Temple and Schur bounds for Fe₅ as a four-armed star

All 5 sites are Fe³⁺ (s = 5/2). H = Σ J Sᵢ·Sⱼ over 4 bonds (model values, cm⁻¹):
J = 22 on 1–4
J = 20 on 1–2
J = 15 on 1–3, 1–5
Bound E(S), the lowest energy of total spin S, and find the ground state's spin.

Bounds are rounded outwards (lower ones down, upper ones up), and the squared elements w and the terms of Schur's sum are rounded up. Errors and differences come from the printed numbers.

With S(…) summing spins, H is H₀ = 15 S₁·S(2,3,4,5) plus V = 5 S₁·S₂ + 7 S₁·S₄. If S(2,5), S(2,4,5) and S(2,3,4,5) have spins a, b and c, H₀ has Kambe's levels ε = −7.5 c(c+1) + 7.5 S(S+1) − 65.625. Piece by piece,
  5 S₁·S(2,4) ≥ −5×(5/2)×(5 + 1) = −75
  2 S₁·S₄ ≥ −2×(5/2)×(5/2 + 1) = −17.5
Pairs in several pieces get their full J: 5 + 2 = 7 on 1–4. So V ≥ −75 − 17.5 = −92.5.

By Weyl, a sector's nth level is at least its nth ε − 92.5; ρ is this bound for n = 2. Its first Kambe state has ⟨H⟩ = η ≥ E, where each bond of V adds J × projection factors × the dot product of the groups it joins. V's squared elements w to other states follow from 6j symbols, and only nonzero ones are listed. Temple gives E ≥ η − Σw/(ρ − η) if η < ρ. The Schur complement gives E ≥ L if L < ρ and Σ w/(ε − 92.5 − L) ≤ η − L.

S = 15/2, 56 multiplets: (a, b, c) = (5, 15/2, 10) at ε = −412.5, (4, 13/2, 9) at −262.5, (5, 13/2, 9) at −262.5, (5, 15/2, 9) at −262.5, …
  η = −412.5 + 5×(1/4)×(−55/2) + 7×(1/4)×(−55/2) = −495, and ρ = −355.
  To (4, 13/2, 9) at −262.5: w = 5²×1575/608 < 64.77
  To (5, 13/2, 9) at −262.5: w = (5 − 2×7)²×525/608 < 69.95
  To (5, 15/2, 9) at −262.5: w = (5 + 7)²×525/1216 < 62.18
  Temple: E ≥ −495 − 196.9/140 ≥ −496.41.
  Schur: L = −496.4 works, as 64.77/141.4 + 69.95/141.4 + 62.18/141.4 ≤ 0.459 + 0.495 + 0.44 = 1.394 ≤ 1.4.

S = 13/2, 79 multiplets: (a, b, c) = (4, 13/2, 9) at ε = −375, (5, 13/2, 9) at −375, (5, 15/2, 9) at −375, (3, 11/2, 8) at −240, …
  η = −375 + 5×(2/9)×(−25) + 7×(5/18)×(−25) = −8125/18, between −451.389 and −451.388. The lowest ε is degenerate, so Weyl's E ≥ −467.5 stands.

Diagonalization certifies −496.09331 ≤ E(15/2) ≤ −496.09330. Errors from that upper end, relative to η − E ≈ −495 + 496.0933 = 1.0933, with Schur and Ritz keeping the lowest Kambe states exactly:
  Weyl: ≥ −505 (815%)
  Temple: ≥ −496.41 (29%)
  1 state: ≥ −496.4 (28%), ≤ −495 (100%)
  4 states: ≥ −496.0961 (0.26%), ≤ −496.081 (1.1%)
  10 states: ≥ −496.09333 (<0.01%), ≤ −496.09322 (<0.01%)
Second-order perturbation theory, −495 − 64.77/150 − 69.95/150 − 62.18/150 ≈ −496.31, is too low by 20% of η − E.

For other spins Weyl gives E(11/2) ≥ −430 from (3, 11/2, 8), E(9/2) ≥ −392.5 from (2, 9/2, 7), E(17/2) ≥ −377.5 from (5, 15/2, 10), and no less for the rest. So S = 15/2 is lowest, by between −467.5 + 496.0933 = 28.5933 and −451.388 + 496.09331 = 44.70531 cm⁻¹.